Exactly solvable pieces for the SU(5) Heisenberg model on a bond-depleted body-centred cubic lattice, J = (1, 1/3, 1, 1/3)

SU(5) spins, each with five colours, sit on an infinite body-centred cubic lattice with 1/3 of its bonds removed. Its 3D cell has six sites (A1, A2, B1 to B4), and B2(0,−1,−1) is B2 shifted by (0,−1,−1) cells. Each cell's 16 bonds form four symmetry classes:
class 1, J₁ = 1: A1–B1, A1–B4, A2–B2, A2–B3 (making three-site paths)
class 2, J₂ = 1/3: B1–B2(0,−1,−1), B3–B4(−1,1,−1) (making dimers)
class 3, J₃ = 1: B1–B2(0,0,−1), B3–B4(−1,0,−1) (making dimers)
class 4, J₄ = 1/3: A1–B2, A1–B2(1,0,0), A1–B3, A1–B3(1,0,0), A2–B1, A2–B1(−1,0,0), A2–B4, A2–B4(−1,0,0) (making one-dimensional strands)
H = Σ J Pᵢⱼ counts each bond once, and Pᵢⱼ swaps two sites' colours. Bound the ground-state energy per site, e.

Decimal bounds are rounded outwards (lower ones down, upper ones up). Gaps and percentages come from the printed numbers.

Let pₖ be the mean of ⟨P⟩ over class k. The classes have 2/3, 1/3, 1/3 and 4/3 bonds per site, so e = (2/3)p₁ + (1/9)p₂ + (1/3)p₃ + (4/9)p₄. An operator inequality on a small piece, averaged over its symmetry copies, constrains p₁, p₂, p₃ and p₄ in any state. Minimizing e under such constraints gives a lower bound. A piece's sites are numbered as listed. The sum C of all swaps within a set equals Σ (column − row) over the boxes of its Young diagram, which has at most five rows, and subsets' diagrams combine by the Littlewood–Richardson rule. Diagrams are given by row lengths, in the order of the C terms.

Single bonds allow −1 ≤ p₁, p₂, p₃, p₄ ≤ 1, so e ≥ −14/9, with the optimum p = (−1, −1, −1, −1).

Stars.
(a) On the five-arm star {B1, A1, A2, A2(1,0,0), B2(0,0,−1), B2(0,−1,−1)}, P₁₂+P₁₃+P₁₄+P₁₅+P₁₆ = C(1…6) − C(2…6) has minimum −4, at [2,1⁴] [2,1³] (C = −9, −5), and next −3, for example at [2,2,1,1] [2,2,1] (C = −5, −2). Its bonds 1–2 (class 1), 1–6 (class 2), 1–5 (class 3) and 1–3, 1–4 (class 4) give p₁ + p₂ + p₃ + 2p₄ ≥ −4, which the last optimum's −5 violates.
(b) On the six-arm star {A1, B1, B2, B3, B4, B2(1,0,0), B3(1,0,0)}, P₁₂+P₁₃+P₁₄+P₁₅+P₁₆+P₁₇ = C(1…7) − C(2…7) has minimum −4, at [2,2,1³] [2,2,1,1] (C = −9, −5) and [3,1⁴] [3,1³] (C = −7, −3), and next −3, for example at [2³,1] [2³] (C = −6, −3). Its bonds 1–2, 1–5 (class 1) and 1–3, 1–4, 1–6, 1–7 (class 4) give 2p₁ + 4p₄ ≥ −4, which the last optimum's −6 violates.
By p₁ ≥ −1, p₃ ≥ −1, (a) and (b), e = (4/9)p₁ + (2/9)p₃ + (1/9)(p₁ + p₂ + p₃ + 2p₄) + (1/18)(2p₁ + 4p₄) ≥ −4/9 − 2/9 − 4/9 − 2/9 = −4/3, now at p = (−1, −1, −1, −1/2).

Complete multipartite pieces.
(c) On the complete bipartite graph of 2 + 4 sites {A1, A2, B1, B2, B3, B4}, P₁₃+P₁₄+P₁₅+P₁₆+P₂₃+P₂₄+P₂₅+P₂₆ = C(1…6) − C(3…6) − C(1,2) has minimum −6, at [2,1⁴] [2,1,1] [1,1] (C = −9, −2, −1), and next −4, for example at [2,2,1,1] [2,2] [1,1] (C = −5, 0, −1). Its bonds 1–3, 1–6, 2–4, 2–5 (class 1) and 1–4, 1–5, 2–3, 2–6 (class 4) give 4p₁ + 4p₄ ≥ −6, which the last optimum's −6 just meets.
They gain nothing, as p = (−1, −1, −1, −1/2) still satisfies all 3 inequalities kept for these pieces. The others are 4p₄ ≥ −4, from equal weights on the square {A1, A1(1,0,0), B2(1,0,0), B3(1,0,0)} (opposite corners first); and 2p₁ + 4p₄ ≥ −6, from equal weights on the complete bipartite graph of 2 + 3 sites {B1, B4, A1, A2, A2(1,0,0)}.

Trial states give upper bounds.
A group of n sites, antisymmetrized in n colours, has P = −1 inside. Between groups of n and m sites with s colours in common, ⟨P⟩ = s/(nm).
Colour {A1, B1, A2(0,0,−1), B2(0,0,−1)} with 1,2,3,4, {A2, B2, B3, B4(−1,0,−1)} with 1,2,4,5 and {A1(0,0,1), B1(0,0,1), B4(0,0,1), B3(1,0,2)} with 1,2,3,5, and repeat by (1,1,0), (1,0,1) and (1,−1,0). Then p₁ = (6 × (−1) + 2 × 3/16)/8 = −45/64, p₂ = 3/16, p₃ = (3 × (−1) + 3/16)/4 = −45/64 and p₄ = (12 × 3/16 + 4 × 1/4)/16 = 13/64, so e ≤ −341/576 < −0.5920.
Colour {A1, B1, B4, B2(0,0,−1), B3(1,0,1)} with 1,2,3,4,5, {A2, B2, B3, B1(0,0,1), B4(−1,0,−1)} with 1,2,3,4,5, {A1(0,0,1), B4(0,0,1), A2(1,0,2), B3(1,0,2)} with 1,2,3,4 and {A2(0,0,1), B2(0,0,1), A1(0,0,2), B1(0,0,2)} with 1,2,3,5, and repeat by (1,0,0), (0,2,−1) and (0,1,1). Then p₁ = (8 × (−1) + 4 × 1/5)/12 = −3/5, p₂ = 1/5, p₃ = −1 and p₄ = (8 × 3/16 + 16 × 1/5)/24 = 47/240, so e ≤ −337/540 < −0.6240.
Random colours have e = 14/45, and the second state gains 101/108 on that.

Each row keeps the pieces above it, except in the last column. Gaps run from the exact fractions above to the −337/540 of the second state, relative to that gain.
pieces added | inequalities kept for these pieces (the strongest for each left side) | e ≥ | gap | e ≥ from these and single bonds
single bonds | 8 | −1.5556 | 99.6% | −1.5556
stars | 22 | −1.3334 | 76% | −1.3334
complete multipartite pieces | 3 | −1.3334 | 76% | −1.3334
The last column also rests on:
  for complete multipartite pieces, e = (2/9)p₁ + (1/9)p₂ + (1/3)p₃ + (1/9)(4p₁ + 4p₄) ≥ −2/9 − 1/9 − 1/3 − 2/3 = −4/3
Of the inequalities kept in all rows together, 20 aren't printed above, as no bound in the table needs them.

So −1.3334 ≤ e ≤ −0.6240. The second state leaves slack 2/5 in p₁ ≥ −1, 0 in p₃ ≥ −1, 359/120 in (a) and 43/12 in (b). Multiplied by 4/9, 2/9, 1/9 and 1/18, that is 25%, 0%, 47% and 28% of the gap of 383/540. With e ≤ −337/540, single bonds and the lettered inequalities force p₁ ≤ 0.398.

Varying J₄ alone needs no new inequality. The bound is then a broken line:
J₄ | optimal p | e ≥
0 to 1 | (−1, −1, −1, −1/2) | −10/9 − (2/3)J₄
1 to 2 | (0, −1, −1, −1) | −4/9 − (4/3)J₄